Bose–Hubbard model on the diamond lattice at fixed chemical potential: moment bootstrap

Each site of the infinite diamond lattice holds any number of bosons, n = b†b. A site has 4 neighbours.
H = −Σ_⟨ij⟩ (b_i†b_j + h.c.) + 4 Σ n_i(n_i − 1) − 2 Σ n_i.
Bound e, the lowest energy per site over all particle numbers.

Bounds and proved ranges are rounded outwards (lower ends down, upper ends up). Gaps come from the rounded bounds.

For a first lower bound, dropping (b_i − b_j)†(b_i − b_j) ≥ 0 from every bond leaves 4n(n − 1) − 6n on each site. For n = 0, 1, 2, … this convex function starts 0, −6, −4, 6, so e ≥ −6.

Trial states give the upper bounds −3.521 from a mean-field product with ⟨n⟩ = 1.05 and |⟨b⟩| = 0.91; −3.558 from a product of clusters of 4 sites.

The bootstrap works with the moments of a large periodic lattice's ground state, which stays a ground state when averaged over the space group, complex conjugation and the global phase. Let 1 be a neighbour of site 0, and average over the choices. Then
e = −2⟨n⟩ + 4⟨b†²b²⟩ − 4⟨b₀†b₁⟩.
Minimizing this under constraints that the ground state obeys gives a lower bound. For any operators O, the matrix ⟨O†O′⟩ is positive (positivity), and ⟨[H, O]⟩ = 0 (stationarity). As no O can lower the energy, the matrix G(O, O′) = ½⟨O†[H, O′] + O′†[H, O]⟩ is positive too (stability). For example,
G(b, b) = 2⟨n⟩ − 8⟨b†²b²⟩ + 4⟨b₀†b₁⟩
G(b†, b†) = −2 + 14⟨n⟩ + 8⟨b†²b²⟩ − 4⟨b₀†b₁⟩
G(n, n) = 4⟨b₀†b₁⟩
G(b², b²) = −4⟨b†²b²⟩ − 16⟨b†³b³⟩ + 8⟨b₀†²b₀b₁⟩
G(b†b², b†b²) = −6⟨b†²b²⟩ − 22⟨b†³b³⟩ − 8⟨b†⁴b⁴⟩ + 8⟨b₀†²b₀b₁⟩ + 4⟨b₀†³b₀²b₁⟩
G(b†², b†²) = 8 + 112⟨n⟩ + 100⟨b†²b²⟩ + 16⟨b†³b³⟩ − 16⟨b₀†b₁⟩ − 8⟨b₀†²b₀b₁⟩
G(b, b†b²) = −6⟨b†²b²⟩ − 8⟨b†³b³⟩ + 4⟨b₀†²b₀b₁⟩

The first rung is positivity for the operators 1, b₀², b₀³, and b, b† and n on site 0 and its 4 neighbours. Later rungs add stationarity and stability, which grow with the moments in use, and these groups of operators with their adjoints (not counting any that the first rung has):
hops (8 operators): b_i†b_j, n_j on bonds at site 0
far (24 operators): b within two steps
two-step (36 operators): b_i†b_k for two-step paths that contain site 0
cubics (42 operators): b_i, n_i b_i, n_i b_j, b_i†b_j² on the hops' bonds
pairs (17 operators): b_i², b_i b_j there
quartics (25 operators): b_i†²b_i², b_i†²b_i b_j, n_i n_j there
integers: ⟨O†(n₀ − m)(n₀ − m − 1)O′⟩ is positive, for m = 0…3 and O of degree 2 or less
Each dual certificate is checked in interval arithmetic. Its residual is controlled by a priori bounds ⟨b†ᵏbᵏ⟩ ≤ 1.8, 1.4, 1.1, 0.96, … for k = 1, 2, …, which follow from G(bᵏ, bᵏ) ≥ 0.

Each row keeps the earlier constraints. Where there was a choice, the first column shows the gap that each candidate would leave, and the best was taken. Gaps to −3.558 are relative to the size of the best trial state's hopping energy, which is 3.35.
gap if added | added | moments | largest matrix | e ≥ | gap | seconds (other candidates excluded)
– | first rung | 7 | 6 | −6.251 | 80% | 0.02
– | stationarity and stability | 11 | 6 | −6.251 | 80% | 0.02
hops 19%, far 80%, two-step 44%, cubics 21%, pairs 80%, quartics 62%, integers 73% | hops | 32 | 14 | −4.210 | 19% | 0.03
far 19%, two-step 15%, cubics 13%, pairs 15%, quartics 12%, integers 19% | quartics | 73 | 39 | −3.955 | 12% | 0.05
far 12%, two-step 8.7%, cubics 11%, pairs 12%, integers 11% | two-step | 129 | 75 | −3.849 | 8.7% | 0.2
far 8.4%, cubics 7.5%, pairs 8.3%, integers 8.5% | cubics | 193 | 75 | −3.809 | 7.5% | 0.3
far 6.2%, pairs 7.5%, integers 7.4% | far | 245 | 75 | −3.766 | 6.2% | 0.5
pairs 6.2%, integers 6.1% | integers | 251 | 75 | −3.764 | 6.1% | 0.7
– | pairs | 251 | 75 | −3.763 | 6.1% | 0.7
The last rung has 28 stationarity equations. Its gap is 13%* without quartics, 12% without stability, 7.9% without cubics, 7.9% without two-step, 7.9% without hops, 7.4% without far, 6.3% without stationarity, 6.2% without integers and still 6.1% without pairs. An asterisk means that the solver stalled short of the optimum, and the entry is the best that was certified with those constraints or some of them.

Some optimal moments of the first and last rungs follow. They are uncertified, and quantities at an optimum use their unrounded values. Extremizing a moment on the last rung, with the energy held below the best trial state's, proves a range for it. A dash marks a first-rung moment that isn't in e.
moment | first rung | last rung | proved range
⟨n⟩ | 1.25 | 1.07 | 0.95 to 1.17
⟨b†²b²⟩ | 0.31 | 0.46 | 0.28 to 0.58
⟨b₀†b₁⟩ | 1.25 | 0.86 | 0.68 to 0.94
⟨n₀n₁⟩ | – | 1.08 | 0.84 to 1.29
⟨b†³b³⟩ | – | 0.076 | 0.027 to 0.110
At the last optimum, G(b, b†b²)² ≤ G(b, b) G(b†b², b†b²) reads 0.863² ≤ 1.93 × 1.19. The bounds leave open whether the density is exactly 1. In all, −3.763 ≤ e ≤ −3.558. Fitted to the last rung's moments, the operator A ≈ b₀ + 1.19n₀b₀ − 0.41 Σ_j b_j + 0.029n₀ Σ_j b_j − 0.11 Σ_j n_j b_j has ⟨A†A⟩ = 0.0040 before rounding, against 1.1 for its first term alone, so its square is a nearly tight constraint.

With stationarity, stability, hops, quartics and two-step added, at other chemical potentials:
coefficient of Σ n | e ≥ | trial state's e | ⟨n⟩
2 | −0.62 | −0.47 | 0.27 to 0.65
0 | −1.99 | −1.71 | 0.54 to 0.96
−4 | −6.24 | −5.92 | 1.04 to 1.49
−6 | −9.16 | −8.80 | 1.31 to 1.75